Carrying a lower bound's operators from one molecule to another: 4 electrons in 5 orbitals of [CH₂=CH···H···CHO]⁺ with H1 1.78 Å from C2 and 1.15 Å from C7

The reacting complex [CH₂=CH···H···CHO]⁺, with H1 1.78 Å from C2 and 1.15 Å from C7, in a straight line. It lies in the xy plane. Bond lengths in Å: C7–O 1.19. We keep 4 electrons in 5 atom-centred combinations of RHF/6-31G orbitals, and freeze the other 26. They are 1 = s(H1), 2 = sp(C7→H1), 3 = pz(C7), 4 = pz(O), 5 = p(C2).

Let a_p and b_p remove an up and a down electron from orbital p, and E_pq = a_p†a_q + b_p†b_q. Then H = Σ h_pq E_pq + ½ Σ (pq|rs) (E_pq E_rs − δ_qr E_ps) is defined by these rounded integrals, with h_pq = h_qp and (pq|rs) = (qp|rs) = (rs|pq). Any others are set to zero. That can drop small repulsion integrals, apart from their mean field, which we add to h. With that and the rounding, this H is only a model of the active space. Energies are in millihartree.
h11 = −1693, h22 = −1969, h33 = −1868, h44 = −1814, h55 = −1097, h12 = −387, h15 = −217, h25 = 14, h34 = −151
(11|11) = 832, (11|22) = 477, (11|33) = 375, (11|44) = 251, (11|55) = 345, (22|22) = 767, (22|33) = 611, (22|44) = 376, (22|55) = 224, (33|33) = 636, (33|44) = 370, (33|55) = 200, (44|44) = 835, (44|55) = 170, (55|55) = 632
(12|12) = 13, (13|13) = 4, (15|15) = 8, (23|23) = 59, (24|24) = 3, (25|25) = 3, (34|34) = 5
(11|12) = 21, (11|15) = −9, (11|25) = 7, (11|34) = −5, (22|12) = −2, (22|15) = −3, (22|25) = 6, (22|34) = −11, (33|12) = −13, (33|25) = 4, (33|34) = −6, (44|12) = −25, (44|15) = 16, (44|25) = −22, (44|34) = −16, (55|15) = −25, (55|25) = 20, (55|34) = −2
(12|15) = −2, (13|23) = 2, (15|25) = −2, (23|24) = −4, (23|35) = 5, (24|45) = −2

E₀ is the lowest energy of this finite-basis H for 4 electrons with total spin 0. ⟨H⟩ is linear in the moments γ_pq = ⟨E_pq⟩ and Γ(pq|rs) = ⟨E_pq E_rs⟩ − δ_qr γ_ps, the spin-free one- and two-electron reduced density matrices (RDMs). As H is real, we can take the state to be real, with γ_pq = γ_qp and Γ(pq|rs) = Γ(rs|pq) = Γ(qp|sr). Minimizing ⟨H⟩ over all values of the moments that meet a chosen set of necessary conditions is a semidefinite program, and gives a lower bound (the variational 2-RDM method, or bootstrap).

Our operators are the excitations E_pq, the triplet excitations M_pq = √6 b_p†a_q, the singlet pairs S_pq = b_q a_p + b_p a_q, the triplet pairs T_pq = √6 a_q a_p, the hole pairs S† and T†, and c_p = √2 a_p and c†. The square roots only clear fractions. Averaging a state over all directions of its spin leaves γ and Γ unchanged, so we always do so, for trial states too. Then γ and Γ determine the averages of our operators' products. Normal ordering gives
⟨E_pq†E_rs⟩ = δ_pr γ_qs + Γ(qp|rs)
⟨S_pq†S_rs⟩ = Γ(pr|qs) + Γ(ps|qr)
For holes, add 2δ_pq w_rs + 2δ_rs w_pq − δ_ps w_rq − δ_rq w_ps to each Γ(pq|rs), where w = δ − γ.

The N-representability conditions that we impose are:
- Sum rules, two for the number of electrons and one for the total spin: Σ γ_pp = 4, Σ_r Γ(pq|rr) = 3γ_pq and Σ_r Γ(pr|rq) = 0.
- Box bounds: 0 ≤ γ_pp ≤ 2, 0 ≤ Γ(pp|qq) ≤ 4, and any other γ is within ±1 and Γ within ±2.
- ⟨A†A⟩ ≥ 0 for each single operator A above.
- The square O†O has ⟨O†O⟩ ≥ 0 for every real combination O of the operators in a chosen basis, so that their moment matrix ⟨A†B⟩ is positive semidefinite. It has a block for each type of operator, and the constant 1 counts as type E. Complete blocks give the P (S, T), Q (S†, T†) and G (E, M) conditions.

This H is small enough to diagonalize, so we do that first. To make a trial state, we take the main kets of the exact lowest state, and optimize and round their amplitudes. This trial state, which we don't normalize, gives an upper bound. In its kets, pq creates the singlet pair a_p†b_q† + a_q†b_p†, and pp creates a_p†b_p†.
ψ = 50|12 34⟩ + 44|11 34⟩ + 43|12 44⟩ + 37|22 34⟩ + 36|11 44⟩ + 36|22 44⟩ + 21|12 33⟩ + 21|15 34⟩ + 21|25 34⟩ + 20|11 33⟩ + 17|25 44⟩ + 15|15 44⟩ + 15|22 33⟩ + 10|15 33⟩ + 10|25 33⟩ + 5|34 55⟩ + 4|44 55⟩ + 3|33 55⟩ + 2|14 23⟩
Its energy is U ≈ −5916.913, and its correlation energy, counted from the determinant of its most occupied natural orbitals, is 56. The orbitals hold 0.95, 0.87, 0.81, 1.19 and 0.18 electrons. By the gap we mean U minus the lower bound, and by a gain or loss a rise or fall of the lower bound. We also solve with complete blocks beforehand, and use that bound and E₀ to judge our progress and decide when to stop.

We start from 73 operators, and add 4 by a quick search that, after each solve, takes the candidate with the highest estimated gain per operator. That gives this basis:
Complete blocks: c
Block E: all but E35, E45, E51, E52, E53, E54 and E55
Block M: all but M15, M25, M35, M45, M51, M52, M53, M54 and M55
Block S: all but S15, S25, S35 and S55
Block S†: all but S15†, S25†, S35†, S45† and S55†
Block T: all but T15, T25, T35 and T45
Block T†: all but T15†, T25†, T35† and T45†
Block c†: all but c5†
The bound is then −6005.4.

At each step we look for single operators or small groups that would rule out the current minimizer, and shortlist them, mainly by cheap estimates that use ψ. We try each candidate by solving again, and keep the one that raises the bound most per operator. Those that we show or work through are picked afterwards: the winner, and a sample that favours large gains and violations. Choices are made before rounding, and ties or very near ties are broken arbitrarily. Gains, losses and computed bounds follow from the rounded gaps, so a very small gain or loss shows as zero. Moments, matrix entries, weights and other diagnostics are each rounded from unrounded values, so they can disagree in the last digits, or show as zero when small. Numbers are computed in floating point unless they are called proved. Proved bounds are rounded outwards, and the windows between them come from the printed numbers, as do percentages. By the minimizer we mean the optimal moments, taken near their analytic centre if they aren't unique.

In tables, O combines the new operators, and perhaps some already in the basis, so that its square has a negative average at the minimizer.

Steps 1 to 7, showing only what we keep:
step | gap | add | O | ⟨O†O⟩ | in ψ | gain
1 | 88.5 | E51 | E25 − 0.9 E51 | −2.4 | 1.0 | 38.7
2 | 49.8 | S25 | S25 + S33 | −7.5 | 0.44 | 30.6
3 | 19.18 | E52 | E25 + 0.9 E52 | −2.5 | 1.1 | 10.29
4 | 8.89 | S55 | S55 − 0.6 S12 + 0.6 S22 | −0.041 | 0.0014 | 2.10
5 | 6.79 | S15 | S15 − S33 − 0.6 S11 + 0.4 S34 | −0.055 | 0.017 | 1.18
6 | 5.61 | M25 | M34 + 0.8 M25 − 0.8 M33 | −0.42 | 0.17 | 0.74
7 | 4.87 | M52 | M12 + M43 + 0.7 M22 + 0.5 M34 + 0.4 M52 | −0.067 | 0.015 | 0.49

The dual solution is a certificate: it writes ⟨H⟩ as the bound plus nonnegative terms, such as weighted squares. A term's slack is its value in ψ, so the slacks add up to the gap and show where the bound, or ψ, falls short. In a tight certificate, an operator's square can therefore have a large weight only if the operator nearly annihilates ψ. A certificate's split into squares isn't unique, so squares that we quote in different places can come from different splits. If a square averages to −v at the minimizer, forcing it up to zero should raise the bound by about kv²/2, where k is its stiffness. A new operator often gains more than that, since it allows other squares too. One extra solve gives the stiffness of every square: 1/k = gᵀ(∇²Φ)⁻¹g, where g is the gradient of that average with respect to the independent moments, and Φ = −μ Σ log det is the interior-point solver's barrier, summed over the blocks and scalar inequalities, at the central path's point with μ = gap/200. These estimates can be a poor guide, so we leave them out at steps where box bounds account for much of the gap.

Step 8. The gap is 4.38. We try 19 candidates, and show 10.
The off-diagonal moments that lower the minimizer's energy most, relative to ψ, are Γ(23|32) = −0.396 (−0.363 in ψ; coefficient 59 in ⟨H⟩, counting every term with this moment), γ15 = 0.409 (0.405 in ψ; coefficient −434 in ⟨H⟩) and Γ(23|23) = −0.024 (0.000 in ψ; coefficient 59 in ⟨H⟩).
add | lowest eigenvector of the enlarged matrix | eigenvalue −v | eigenvector's square in ψ | k | kv²/2 | gain
E35 | 0.7 E35 + 0.5 E41 − 0.4 E42 − 0.2 E31 + … | −0.016 | 0.0059 | 2.0 | <0.01 | 0.08
E45 | 0.7 E45 − 0.5 E31 + 0.4 E32 − 0.2 E41 + … | −0.12 | 0.015 | 0.021 | <0.01 | 0.01
E54 | 0.7 E14 + 0.4 E24 − 0.3 E13 + 0.3 E54 + … | −0.030 | 0.025 | 0.22 | <0.01 | 0.13
M15 | 0.7 M15 + 0.6 M34 + 0.2 M44 − 0.2 M33 + … | −0.32 | 0.014 | 0.0037 | <0.01 | 0.16
M45 | 0.8 M45 + 0.6 M31 − 0.3 M32 + 0.06 M24 + … | −0.16 | 0.037 | 0.014 | <0.01 | 0.00
M51 | 0.7 M43 + 0.5 M51 − 0.4 M52 + 0.1 M33 + … | −0.26 | 0.030 | 0.0051 | <0.01 | 0.29
M54 | 0.6 M13 + 0.4 M23 + 0.4 M24 + 0.4 M54 + … | −0.077 | 0.076 | 0.050 | <0.01 | 0.00
S15† | 0.5 S12† + 0.5 S11† + 0.4 S34† + 0.2 S15† + … | −0.0072 | 0.0064 | 190 | <0.01 | 0.07
T35 | 0.7 T35 + 0.5 T24 − 0.5 T14 + 0.2 T13 + … | −0.087 | 0.019 | 0.026 | <0.01 | 0.00
T45 | 0.8 T45 − 0.4 T23 + 0.4 T13 + 0.2 T14 + … | −0.022 | 0.0073 | 190 | 0.05 | 0.08
We keep M51, which moves an electron from s(H1) to p(C2) and flips its spin. The operator M51 − M52 takes an electron from the antibonding combination of s(H1) and sp(C7→H1), φ1 − φ2 (where φ_p is orbital p), which holds only 0.017 electrons. So its square averages to only 0.10 in ψ, against 2.6 for M51 alone. The new certificate has M51 in the square of M12 − 0.98 M21 − 0.81 M11 + 0.6 M52 − 0.58 M51 + …, with weight 33.

With 8 operators added, the gap is 4.09. We stop here, and accept this gap against the 2.559 that complete blocks would leave. We try removing each operator in turn, and drop 33 that add little. We keep these, with a gap of 4.17:
Block E: all but E13, E14, E35, E45, E53, E54 and E55
Block M: M11, M12, M21, M22, M25, M33, M34, M43, M44, M51, M52
Block S: all but S35
Block S†: S11†, S12†, S22†, S33†, S34†, S44†
Block T: T12, T34

The sum-of-squares certificate for the conditions that we chose, rounded to rational numbers and verified in exact arithmetic, proves E₀ ≥ −5921.09. These are some of its main squares:
weight | operator | slack
358 | E44 − 0.31 E43 + 0.28 E33 − 1.19 + … | 0.24
232 | E22 − 0.46 E15 + 0.46 E33 − 1.51 + … | 0.50
58 | M21 − 0.83 M22 − 0.58 M12 − 0.53 M25 + … | 0.11
48 | M33 + 0.71 M44 − 0.43 M34 + 0.38 M11 + … | 0.16
The operator E44 − 1.2 E43 takes an electron from the antibonding combination of pz(O) and pz(C7), φ4 − 1.2φ3, which holds only 0.10 electrons. So its square averages to only 0.32 in ψ, against 1.7 for E44 alone.
The operator M21 − M22 takes an electron from the antibonding combination of s(H1) and sp(C7→H1), φ1 − φ2, which holds only 0.017 electrons. So its square averages to only 0.024 in ψ, against 1.4 for M21 alone.
The operator M33 − 0.8 M34 takes an electron from the antibonding combination of pz(C7) and pz(O), φ3 − 0.8φ4, which holds only 0.10 electrons. So its square averages to only 0.21 in ψ, against 2.0 for M33 alone.

With the trial state, we have proved −5921.09 ≤ E₀ ≤ −5916.91, a window of 4.18, or 7.5% of ψ's correlation energy. Our earlier diagonalization gave E₀ ≈ −5917.56, so the lower bound is off by 3.53 and the upper by 0.65.

The next molecule: The cation C₂H₅Si⁺ (SMILES [CH2+]C=[SiH2], with its heavy atoms numbered from the left). Bond lengths in Å: C1–C2 1.34; C2–Si 1.86. We keep 4 electrons in 5 atom-centred combinations of RHF/6-31G orbitals, and freeze the other 26. They are 1 = sp(Si→C2), 2 = sp(C2→Si), 3 = p(C2), 4 = p(C1), 5 = p(Si). We choose molecules whose active orbitals, when localized, have the same pattern of σ and π bonds, if any. We number each one's orbitals to match the last as well as we can, by their integrals and mean-field density, and carry each operator over by those numbers. H now has these integrals:
h11 = −1505, h22 = −2061, h33 = −1814, h44 = −1343, h55 = −1277, h12 = −363, h34 = −121, h35 = −76, h45 = 4
(11|11) = 464, (11|22) = 394, (11|33) = 316, (11|44) = 205, (11|55) = 367, (22|22) = 777, (22|33) = 594, (22|44) = 303, (22|55) = 279, (33|33) = 619, (33|44) = 329, (33|55) = 242, (44|44) = 619, (44|55) = 171, (55|55) = 380
(12|12) = 15, (13|13) = 5, (15|15) = 44, (23|23) = 63, (25|25) = 2, (34|34) = 5, (35|35) = 3
(11|12) = 31, (11|34) = −4, (11|35) = 5, (22|12) = 13, (22|34) = −19, (22|35) = −2, (33|34) = −12, (33|35) = −7, (33|45) = 2, (44|12) = 2, (44|34) = −11, (44|45) = −2, (55|12) = 10
(12|35) = 5, (13|15) = 9, (13|23) = 6, (13|25) = 2, (15|23) = 15, (15|25) = 3, (23|24) = −6, (23|25) = 3

As before, we first diagonalize H, solve with complete blocks, and make a trial state:
ψ = 50|12 34⟩ + 46|22 34⟩ + 44|12 33⟩ + 38|22 33⟩ + 37|11 33⟩ + 37|11 34⟩ + 27|22 45⟩ + 25|22 44⟩ + 24|22 35⟩ + 23|12 44⟩ + 22|12 35⟩ + 20|12 45⟩ + 15|11 44⟩ + 13|11 35⟩ + 11|11 45⟩ + 6|22 55⟩ + 4|12 55⟩ + 3|14 23⟩ + 2|11 55⟩ + 2|15 23⟩
Its energy is U ≈ −5424.511, and its correlation energy, counted from the determinant of its most occupied natural orbitals, is 42. The orbitals hold 0.87, 1.13, 1.04, 0.74 and 0.21 electrons, each rounded separately.

With the same 52 operators, the bound is −5531.6 and the gap is 107.1. This is what removing some of them would lose, for the last H and for this one:
operator | loss before | loss now
E52 | 1.03 | 77.2
M21 | 0.71 | 0.7
M52 | 0.61 | 0.0
S14 | 0.30 | 7.7
S15 | 0.77 | 54.5
S24 | 0.41 | 8.9
S34 | 1.59 | 5.0

Step 1. The gap is 107.1. We try 25 candidates, and show 7.
(a) The minimizer has Γ(33|35) = 2 (0.20 in ψ; coefficient −14 in ⟨H⟩), γ35 = 1 (0.45 in ψ; coefficient −152 in ⟨H⟩), γ33 = 1.02, γ55 = 0.18, Γ(33|33) = 0.36 and Γ(35|53) = 0.00. For O = E35 − 0.8 E33,
⟨O†O⟩ = [γ55 + Γ(35|53)] + 0.64[γ33 + Γ(33|33)] − 1.6[γ35 + Γ(33|35)] = 0.18 + 0.88 − 4.80 = −3.74, against 0.20 in ψ.
Adding E35 would constrain γ35 and Γ(33|35), whose box-bound terms have slack 35 + 25 = 60. It gains 89.5.
(b) The minimizer has Γ(33|55) = 0.10. For O = S35 − 0.9 S33,
⟨O†O⟩ = [Γ(33|55) + Γ(35|53)] + 1.62Γ(33|33) − 3.6Γ(33|35) = 0.10 + 0.58 − 7.20 = −6.52, against 0.15 in ψ.
Adding S35 would constrain Γ(33|35), whose box-bound term has slack 25. It gains 97.9.
Gains from other candidates: E53 → 74.0; M35, M53 and M55 → 95.8; M53 → 27.4; c3, c4 and c5 → 60.3; c3 and c5 → 54.9.
We keep S35, which takes a singlet pair from p(C2) and p(Si). The operator S35 − 0.4 S33 takes an electron from the antibonding combination of p(Si) and p(C2), φ5 − 0.4φ3, which holds only 0.014 electrons. So its square averages to only 0.013 in ψ, against 0.21 for S35 alone. The new certificate has S35 in the square of S35 − 0.43 S33 − 0.38 S55 − 0.25 S45 + …, with weight 67.

Step 2. The gap is 9.22. We try 22 candidates, and show 8.
Terms with most slack, taking at most one from each block: the square of S45 − 0.79 S33 + 0.44 S35 + 0.24 S44 + … with weight 34 has 1.5; the square of E22 − 0.99 E21 − 0.89 E11 − 0.99 + … with weight 111 has 1.0; the square of S12† + 0.79 S22† + 0.44 S11† + 0.33 S33† + … with weight 30 has 0.7.
(a) The minimizer has Γ(14|52) = −0.10 (−0.16 in ψ; coefficient 0 in ⟨H⟩) and γ35 = 0.473 (0.453 in ψ; coefficient −152 in ⟨H⟩). For A = E23, B = E14 and C = E25,
⟨A†A⟩ = γ33 + Γ(23|32) = 0.41
⟨A†B⟩ = Γ(14|32) = −0.403, ⟨B†B⟩ = γ44 + Γ(14|41) = 0.38
⟨A†C⟩ = γ35 + Γ(23|52) = 0.186, ⟨B†C⟩ = Γ(14|52) = −0.104, ⟨C†C⟩ = γ55 + Γ(25|52) = 0.09
So O = A + 0.8B − 0.8C has ⟨O†O⟩ = −0.10, against 0.028 in ψ.
Adding E14 would give the enlarged matrix the lowest eigenvalue −0.070, whose eigenvector's square has stiffness 110, which suggests a gain of 0.27. It gains 0.58.
(b) The minimizer has Γ(34|44) = 0.238 (0.249 in ψ; coefficient −22 in ⟨H⟩) and Γ(33|34) = 0.447 (0.467 in ψ; coefficient −24 in ⟨H⟩). For A = S34†, B = S44†, C = S33† and D = S45†,
⟨A†A⟩ = 2 − γ33 − γ44 + Γ(33|44) + Γ(34|43) = 1.255
⟨A†B⟩ = −2γ34 + 2Γ(34|44) = −1.137, ⟨B†B⟩ = 4 − 4γ44 + 2Γ(44|44) = 1.242
⟨A†C⟩ = −2γ34 + 2Γ(33|34) = −0.719, ⟨B†C⟩ = 2Γ(34|34) = 0.418, ⟨C†C⟩ = 4 − 4γ33 + 2Γ(33|33) = 0.68
⟨A†D⟩ = −γ35 + Γ(34|45) + Γ(35|44) = 0.005, ⟨B†D⟩ = −2γ45 + 2Γ(44|45) = −0.544, ⟨C†D⟩ = 2Γ(34|35) = 0.41, ⟨D†D⟩ = 2 − γ44 − γ55 + Γ(44|55) + Γ(45|54) = 1.25
So O = A + 0.9B + 0.3C + 0.3D has ⟨O†O⟩ = −0.035, against 0.015 in ψ.
Adding S45† would give eigenvalue −0.068 and stiffness 670, so we expect 1.5. It gains 1.62.
Gains from other candidates: E45 → 0.20; E53 → 0.14; E53 and E54 → 1.42; E54 → 0.80; M53 → 0.22; M54 → 0.54.
We keep S45†, which puts a singlet pair into p(C1) and p(Si).

Steps 3 to 10, showing only what we keep:
step | gap | add | O | ⟨O†O⟩ | in ψ | gain
3 | 7.60 | E14 | E23 + 0.8 E14 − 0.8 E25 | −0.11 | 0.028 | 0.42
4 | 7.18 | E13 | E23 + E25 + 0.9 E13 + 0.8 E15 | −0.061 | 0.037 | 0.49
5 | 6.69 | E45 | E45 − 0.6 E43 + 0.5 E21 + 0.36 E11 − 0.32 E33 − 0.3 E22 | −0.014 | 0.025 | 0.73
6 | 5.96 | E35 | E35 − 0.9 E33 + 0.5 E11 − 0.4 E44 + 0.3 E21 | −0.035 | 0.022 | 1.04
7 | 4.92 | E53 | E33 − 0.74 E11 − 0.7 E35 + 0.7 E44 − 0.6 E22 + 0.25 E53 | −0.0064 | 0.0076 | 0.48
8 | 4.44 | S35† | S12† + 0.8 S22† + 0.6 S33† + 0.5 S11† + 0.3 S35† + 0.25 S34† | −0.019 | 0.037 | 0.32
9 | 4.12 | S55† | S22† + 0.7 S12† + 0.6 S33† + 0.5 S35† − 0.3 S44† + 0.16 S55† | −0.0076 | 0.031 | 0.31
10 | 3.81 | T35 | T12 − 0.9 T35 | −0.019 | 0.0031 | 0.32

With 10 operators added, the gap is 3.49. We stop here to keep the program small. We try removing each operator in turn, and drop M22, M25, M33, M51 and M52, which add little. The gap is then 3.59.

The sum-of-squares certificate for the conditions that we chose, rounded to rational numbers and verified in exact arithmetic, proves E₀ ≥ −5428.10. These are some of its main squares:
weight | operator | slack
192 | E22 + 0.66 E33 − 0.58 E21 − 1.33 + … | 0.34
112 | E11 − 0.63 E44 + 0.54 E21 − 0.36 E12 + … | 0.34
39 | M11 + 0.77 M21 − 0.46 M12 + 0.13 M34 + … | 0.20
20 | M43 − 0.92 M44 + 0.08 M12 + 0.06 M21 + … | 0.25
To see why E11 and E12 go together, note that E11|11 34⟩ = E12|12 34⟩. These kets have amplitudes 37 and 50 in ψ, so they cancel in E11 − 0.74 E12. Its square averages to 0.055 in ψ, against 1.2 for E11 alone.

With the trial state, we have proved −5428.10 ≤ E₀ ≤ −5424.51, a window of 3.59, or 8.5% of ψ's correlation energy. Our earlier diagonalization gave E₀ ≈ −5425.12, so the lower bound is off by 2.98 and the upper by 0.61.

The next molecule: The molecule CH₃B (SMILES B=C). It lies in the yz plane. Bond lengths in Å: B–C 1.38. We keep 4 electrons in 5 atom-centred combinations of RHF/cc-pVDZ orbitals, and freeze the other 10. They are 1 = sp(B→C), 2 = sp(C→B), 3 = px(C), 4 = px(B), 5 = py(B). H now has these integrals:
h11 = −1554, h22 = −1934, h33 = −1643, h44 = −1376, h55 = −1363, h12 = −614, h34 = −121
(11|11) = 653, (11|22) = 519, (11|33) = 391, (11|44) = 498, (11|55) = 493, (22|22) = 874, (22|33) = 624, (22|44) = 371, (22|55) = 376, (33|33) = 602, (33|44) = 310, (33|55) = 308, (44|44) = 485, (44|55) = 434, (55|55) = 483
(12|12) = 15, (13|13) = 6, (14|14) = 75, (15|15) = 66, (23|23) = 75, (24|24) = 2, (25|25) = 3, (34|34) = 7, (35|35) = 2, (45|45) = 24
(11|12) = 31, (22|12) = 2, (22|34) = −9, (33|12) = −9, (33|34) = −13, (44|12) = 11, (44|34) = −8, (55|12) = 8, (55|34) = −9
(12|34) = 6, (13|14) = 12, (13|23) = 6, (13|24) = 3, (14|23) = 25, (14|24) = 6, (23|24) = 4

As before, we first diagonalize H, solve with complete blocks, and make a trial state:
ψ = 100|22 34⟩ + 99|12 34⟩ + 82|12 33⟩ + 77|11 33⟩ + 74|11 34⟩ + 72|22 33⟩ + 70|22 44⟩ + 55|12 44⟩ + 35|11 44⟩ + 7|14 23⟩ − 5|11 22⟩ − 4|33 44⟩ − 4|33 55⟩ − 3|34 55⟩
Its energy is U ≈ −5174.654, and its correlation energy, counted from the determinant of its most occupied natural orbitals, is 40. The orbitals hold 0.89, 1.11, 1.12, 0.88 and 0.00 electrons.

With the same 57 operators, the bound is −5176.361 and the gap is 1.707. This is what removing some of them would lose, for the last H and for this one:
operator | loss before | loss now
1 | 3.00 | 0.124
E31 | 0.69 | 1.124
E34 | 2.59 | 3.45
E41 | 0.42 | 0.788
E53 | 0.32 | 0.018
M44 | 0.32 | 1.277
S14 | 0.74 | 0.521
S15 | 2.95 | 0.037
T35 | 0.34 | 0.000

We add nothing here, and accept this gap against the 1.441 that complete blocks would leave. We try removing each operator in turn, and drop E53, S35†, S45† and T35, which add little. The gap is then 1.725.

The sum-of-squares certificate for the conditions that we chose, rounded to rational numbers and verified in exact arithmetic, proves E₀ ≥ −5176.379. These are some of its main squares:
weight | operator | slack
206 | E22 − 0.83 E21 − 0.65 E11 + 0.62 E12 + … | 0.14
133 | E23 + 0.45 E14 + 0.45 E13 − 0.35 E41 + … | 0.20
71 | S12† + 0.61 S22† + 0.51 S11† + 0.25 S34† + … | 0.22
50 | M11 + 0.64 M21 − 0.51 M12 + 0.44 M44 + … | 0.10
Note that E21|12 34⟩ = E22|22 34⟩ and E21|14 23⟩ = −0.5 E22|22 34⟩. In ψ, |12 34⟩, |14 23⟩ and |22 34⟩ have amplitudes 99, 7 and 100, so they cancel in E21 − 0.95 E22. Its square averages to 0.031 in ψ, against 1.4 for E21 alone.

With the trial state, we have proved −5176.379 ≤ E₀ ≤ −5174.653, a window of 1.726, or 4.3% of ψ's correlation energy. Our earlier diagonalization gave E₀ ≈ −5174.827, so the lower bound is off by 1.552 and the upper by 0.174.

Here is a summary, with the gap that each H has if we give it the final basis, or complete blocks:
molecule | gap at first | added | dropped | kept | gap then | with the final basis | with complete blocks
1 | 88.5 | 8 | 33 | 52 | 4.17 | 5.39 | 2.559
2 | 107.1 | 10 | 5 | 57 | 3.59 | 5.38 | 2.122
3 | 1.707 | 0 | 4 | 53 | 1.725 | 1.725 | 1.441